Pairing of 14 active neutrons in the orbits below ²⁰⁸Pb: quasi-spin bounds

Above a frozen core, the model keeps four levels (i13/2, p3/2, f5/2, p1/2) at ε = 0, 0.7, 1, 1.6 MeV, with room for Ω = 7, 2, 3, 1 time-reversed pairs. All 14 neutrons are paired (seniority 0). With p_j pairs in level j, and S₊ = Σ S_j₊ creating a pair in any state,
H = 1.4 p₂ + 2 p₃ + 3.2 p₄ − G S₊S₋, G = 0.3 MeV.
Bound the lowest energy E in this sector.

Bounds are rounded outwards (lower ones down, upper ones up), and the terms that go into them to the safe side. Gaps come from the printed numbers, unless stated otherwise.

The levels are quasi-spins 7/2, 1, 3/2, 1/2, with S_j₊S_j₋ = p_j(Ω_j − p_j + 1). The Fermi sea p = (7, 0, 0, 0) gives E ≤ 0 − 0.3·(7·1) = −2.1. The total quasi-spin is ≤ 13/2, so its Casimir gives S₊S₋ ≤ 7·7 = 49 and E ≥ 0 − 0.3·49 = −14.7. The state φ that attains 49 fills each level to 7/13, and has energy (7/13)·12 − 14.7 ≤ −8.23.

Cauchy–Schwarz. With weights w = 0.48, 0.18, 0.22, 0.12 of sum 1, S₊S₋ ≤ Σ S_j₊S_j₋/w_j, so H ≥ Σ f_j(p_j) with convex f_j:
f₁ = −(0.3/0.48) p(8 − p), increments −4.38, −3.13, −1.88, −0.63, 0.63, 1.88, 3.13
f₂ = 1.4 p − (0.3/0.18) p(3 − p), increments −1.93, 1.40
f₃ = 2 p − (0.3/0.22) p(4 − p), increments −2.09, 0.64, 3.36
f₄ = 3.2 p − (0.3/0.12) p(2 − p), increments 0.70
The 7 smallest increments end at 0.63 (next: 0.64) and give p = (5, 1, 1, 0), so E ≥ −9.375 − 1.934 − 2.091 + 0 ≥ −13.40.

Pair vibrations (RPA). Close the lowest level, with seven pairs and energy 0. Let b = S_j₋/√Ω_j above and S_j₊/√Ω_j below. Then b†b is at most the number of excitations and [b, b†] ≤ 1, so Bogoliubov's sum of squares for true bosons, if stable, still bounds H from below. Give the bosons the coupling 0.066, and bound the other 0.234 of G by the Casimir. The modes solve
7/z + 2/(1.4 − z) + 3/(2 − z) + 1/(3.2 − z) = 1/0.066.
At z = 0.763 the left side is at most 9.1744 + 3.1398 + 2.4253 + 0.4104 < 1/0.066, so this chemical potential is stable, and the root below that is ≤ 0.763. Its shift from the closed level gives the zero-point energy, so E ≥ 0 − (0.763 − 0) − 0.234·49 ≥ −12.23.

Barta. No off-diagonal element of H is positive, so E is at least the least local energy Hψ/ψ of any ψ > 0. With the amplitude Π x_j^p_j on each placement of the 7 pairs, Hψ/ψ = Σ 2ε_j p_j − G[7 + (Σ p_j/x_j)(Σ (Ω_j − p_j) x_j)]. For x = 1, 0.66, 0.61, 0.51, the five lowest of the 24 fillings p and the highest are
(7, 0, 0, 0): 0 − 0.3·(7 + 7·3.66) ≥ −9.786
(5, 2, 0, 0): 2.8 − 0.3·(7 + 8.0304·4.34) ≥ −9.756
(2, 2, 3, 0): 8.8 − 0.3·(7 + 9.9484·5.51) ≥ −9.745
(1, 2, 3, 1): 12 − 0.3·(7 + 10.9092·6) ≥ −9.737
(6, 1, 0, 0): 1.4 − 0.3·(7 + 7.5152·4) ≥ −9.719
(4, 0, 2, 1): 7.2 − 0.3·(7 + 9.2395·4.93) ≥ −8.566
So E ≥ −9.786.

Two-level pieces. Write H as a sum of three pieces, each with one step of the spectrum and a share of G, so that E is at least the sum of their minima. With q pairs above level k, a piece is tridiagonal in q, for two quasi-spins that Perron–Frobenius makes maximal.
k | piece | quasi-spins | q | lowest ≥
1 | 1.4 q − 0.183 S₊S₋ | 7/2, 3 | 0 to 6 | −5.165
2 | 0.6 q − 0.072 S₊S₋ | 9/2, 2 | 0 to 4 | −2.524
3 | 1.2 q − 0.045 S₊S₋ | 6, 1/2 | 0 to 1 | −1.960
Piece 1 has diagonal (−1.281, −1.894, −1.775, −0.924, 0.659, 2.974, 6.021) and off-diagonal −0.183·(√42, √120, √180, √192, √150, √72). Shifted by 5.165, its pivots are 3.88, 2.91, 2.01, 1.24, 0.637, 0.257, 1.8 > 0.
Piece 2 has diagonal (−1.512, −1.416, −1.032, −0.36, 0.6) and off-diagonal −0.072·(√84, 12, √150, √96). Shifted by 2.524, its pivots are 1.01, 0.678, 0.390, 0.173, 0.24 > 0.
Piece 3 has diagonal (−1.89, −0.735) and off-diagonal −0.045·(√42). Shifted by 1.960, its pivots are 0.0700, 0.010 > 0.
Summing all three, E ≥ −9.649.

The projected BCS state (S₁₊ + 0.69 S₂₊ + 0.59 S₃₊ + 0.44 S₄₊)⁷|0⟩/7! has a squared norm of about 99.6, the t⁷ coefficient of (1 + t)⁷ (1 + 0.4761 t)² (1 + 0.3481 t)³ (1 + 0.1936 t). It has ⟨p⟩ ≈ 4.65, 0.938, 1.16, 0.251 and, from unrounded values, Σ 2ε_j⟨p_j⟩ ≤ 4.43041 and ⟨S₊S₋⟩ ≥ 45.66431, so E ≤ 4.43041 − 0.3·45.66431 ≤ −9.2688. Barta's least and greatest local energies Hψ/ψ for a converged ψ > 0 (24 components, 10 ms) give −9.2703 ≤ E ≤ −9.2702, with ⟨p⟩ ≈ 4.65, 0.939, 1.15, 0.252. That upper bound is a gain of 7.1702 MeV on the sea, of which this projected state misses 0.020%.

The column G = 0.3 gives the gap from each lower bound above to −9.2702, as a share of that gain. The other two use their own gains, and retuned, unrounded bounds.
method | G = 0.075 | G = 0.3 | G = 1.2 | time
Casimir | 1180% | 76% | 14% | <1 ms
Cauchy–Schwarz | 30% | 58% | 46% | 50 ms
bosons | 176% | 41% | 8.4% | 60 ms
Barta | 183% | 7.2% | 0.34% | 20 ms
two-level pieces | 69% | 5.3% | 0.26% | 30 ms